Overlapping pair projectors on a graph of six sites and nine bonds

Each site has d states, and Pᵢⱼ projects two sites on the pair state (i,j) = Σₖ|kk⟩/√d. Enclose the lowest eigenvalue E₀ of
  (a) H = −2P₁₂ − 3P₁₃ − 2P₂₄ − 4P₂₅ − 3P₂₆ − 3P₃₄ − 4P₃₅ − 2P₃₆ − 3P₅₆, with d = 3
  (b) H = −P₁₂ − P₁₃ − P₂₄ − 2P₂₅ − 2P₂₆ − P₃₄ − 2P₃₅ − 2P₃₆ − P₅₆, with d = 3
  (c) H = −2P₁₂ − 2P₁₃ − 2P₂₄ − P₂₅ − P₂₆ − 2P₃₄ − P₃₅ − P₃₆ − 2P₅₆, with d = 5

Bounds, including intermediate ones, are rounded outwards (lower ones down, upper ones up). Percentages come from the rounded numbers as printed.

(a) Giving each term its own lowest eigenvalue, E₀ ≥ −26. Two projectors that share a site obey PP′P = P/d², so their ranges overlap by 1/d. Divide each bond's coupling into weights w for its two ends. Around one site, Σ wP is then at most the top eigenvalue of the Gram matrix with diagonal w and other entries √(ww′)/d. That matrix is diagonal plus rank one, so a number λ, no less than any w, is at least that eigenvalue if Σ w/(dλ − (d − 1)w) ≤ 1. Split −H into the left sides of
  2P₁₂ + 2P₂₄ + 2P₂₅ + (5/2)P₂₆ ≤ 4.28, as 2/8.84 + 2/8.84 + 2/8.84 + 2.5/7.84 ≤ 0.9977
  3P₁₃ + 3P₃₄ + (5/2)P₃₅ + (3/2)P₃₆ ≤ 5.14, as 3/9.42 + 3/9.42 + 2.5/10.42 + 1.5/12.42 ≤ 0.9977
  2P₂₅ + (3/2)P₃₅ + (5/2)P₅₆ ≤ 3.43, as 2/6.29 + 1.5/7.29 + 2.5/5.29 ≤ 0.9964
  (1/2)P₂₆ + (1/2)P₃₆ + (1/2)P₅₆ ≤ 5/6, as 0.5/1.5 + 0.5/1.5 + 0.5/1.5 = 1
So E₀ ≥ −821/60 ≥ −13.6834.

For an upper bound, take a + b + c with a = (1,2)(3,4)(5,6), b = (1,3)(2,4)(5,6), c = (1,3)(2,5)(4,6). Two such products, drawn together, form loops, and overlap by d^(loops − pairs). Pᵢⱼ multiplies that by 1 if i and j are an odd number of steps apart on a loop, by 1/d if an even number, and by 1/d² if on different loops. So
  ⟨a|H|a⟩ = −(8 + 18/9) = −10
  ⟨a|b⟩ = 1/3, ⟨a|H|b⟩ = −(1/3)(13 + 13/9) = −130/27
  ⟨a|c⟩ = 1/9, ⟨a|H|c⟩ = −(1/9)(21 + 5/3) = −68/27
  ⟨b|H|b⟩ = −(8 + 18/9) = −10
  ⟨b|c⟩ = 1/3, ⟨b|H|c⟩ = −(1/3)(12 + 3/3 + 11/9) = −128/27
  ⟨c|H|c⟩ = −(7 + 19/9) = −82/9
and ⟨H⟩ = [−10 + 2·(−130/27) + 2·(−68/27) − 10 + 2·(−128/27) − 82/9]/[1 + 2·(1/3) + 2·(1/9) + 1 + 2·(1/3) + 1] = −1438/123 ≤ −11.6910.

Hence −13.6834 ≤ E₀ ≤ −11.6910, a gap of 23% of the trial energy's depth below the spectrum's mean (at −26/9). Numerically (uncertified) E₀ ≈ −13.1396, so the upper bound has 73% of the slack.

(b) Term by term, E₀ ≥ −13. Split −H into the left sides of
  P₁₂ + P₂₄ + (3/2)P₂₅ + (3/2)P₂₆ ≤ 2.55, as 1/5.65 + 1/5.65 + 1.5/4.65 + 1.5/4.65 ≤ 0.9992
  P₁₃ + P₃₄ + (3/2)P₃₅ + (3/2)P₃₆ ≤ 2.55, as 1/5.65 + 1/5.65 + 1.5/4.65 + 1.5/4.65 ≤ 0.9992
  (1/2)P₂₅ + (1/2)P₃₅ + (1/2)P₅₆ ≤ 5/6, as 0.5/1.5 + 0.5/1.5 + 0.5/1.5 = 1
  (1/2)P₂₆ + (1/2)P₃₆ + (1/2)P₅₆ ≤ 5/6, as 0.5/1.5 + 0.5/1.5 + 0.5/1.5 = 1
So E₀ ≥ −203/30 ≥ −6.7667.

For an upper bound, take 2a + 2b + c with a = (1,4)(2,5)(3,6), b = (1,4)(2,6)(3,5), c = (1,2)(3,4)(5,6). So
  ⟨a|H|a⟩ = −(4 + 9/9) = −5
  ⟨a|b⟩ = 1/3, ⟨a|H|b⟩ = −(1/3)(8 + 1/3 + 4/9) = −79/27
  ⟨a|c⟩ = 1/9, ⟨a|H|c⟩ = −(1/9)(7 + 6/3) = −1
  ⟨b|H|b⟩ = −(4 + 9/9) = −5
  ⟨b|c⟩ = 1/9, ⟨b|H|c⟩ = −(1/9)(7 + 6/3) = −1
  ⟨c|H|c⟩ = −(3 + 10/9) = −37/9
and ⟨H⟩ = [4·(−5) + 8·(−79/27) + 4·(−1) + 4·(−5) + 4·(−1) − 37/9]/[4 + 8·(1/3) + 4·(1/9) + 4 + 4·(1/9) + 1] = −2039/339 ≤ −6.0147.

Hence −6.7667 ≤ E₀ ≤ −6.0147, a gap of 16% of the trial energy's depth below the spectrum's mean (at −13/9). Numerically E₀ ≈ −6.5287, so the upper bound has 68% of the slack.

(c) Term by term, E₀ ≥ −14. Split −H into the left sides of
  2P₁₂ + 2P₂₄ + (1/2)P₂₅ + (1/2)P₂₆ ≤ 2.49, as 2/4.45 + 2/4.45 + 0.5/10.45 + 0.5/10.45 ≤ 0.9946
  2P₁₃ + 2P₃₄ + (1/2)P₃₅ + (1/2)P₃₆ ≤ 2.49, as 2/4.45 + 2/4.45 + 0.5/10.45 + 0.5/10.45 ≤ 0.9946
  (1/2)P₂₅ + (1/2)P₃₅ + P₅₆ ≤ 1.09, as 0.5/3.45 + 0.5/3.45 + 1/1.45 ≤ 0.9796
  (1/2)P₂₆ + (1/2)P₃₆ + P₅₆ ≤ 1.09, as 0.5/3.45 + 0.5/3.45 + 1/1.45 ≤ 0.9796
So E₀ ≥ −7.16.

For an upper bound, take a + b with a = (1,2)(3,4)(5,6), b = (1,3)(2,4)(5,6). So
  ⟨a|H|a⟩ = −(6 + 8/25) = −158/25
  ⟨a|b⟩ = 1/5, ⟨a|H|b⟩ = −(1/5)(10 + 4/25) = −254/125
  ⟨b|H|b⟩ = −(6 + 8/25) = −158/25
and ⟨H⟩ = [−158/25 + 2·(−254/125) − 158/25]/[1 + 2·(1/5) + 1] = −6.96.

Hence −7.16 ≤ E₀ ≤ −6.96, a gap of 3.1% of the trial energy's depth below the spectrum's mean (at −14/25).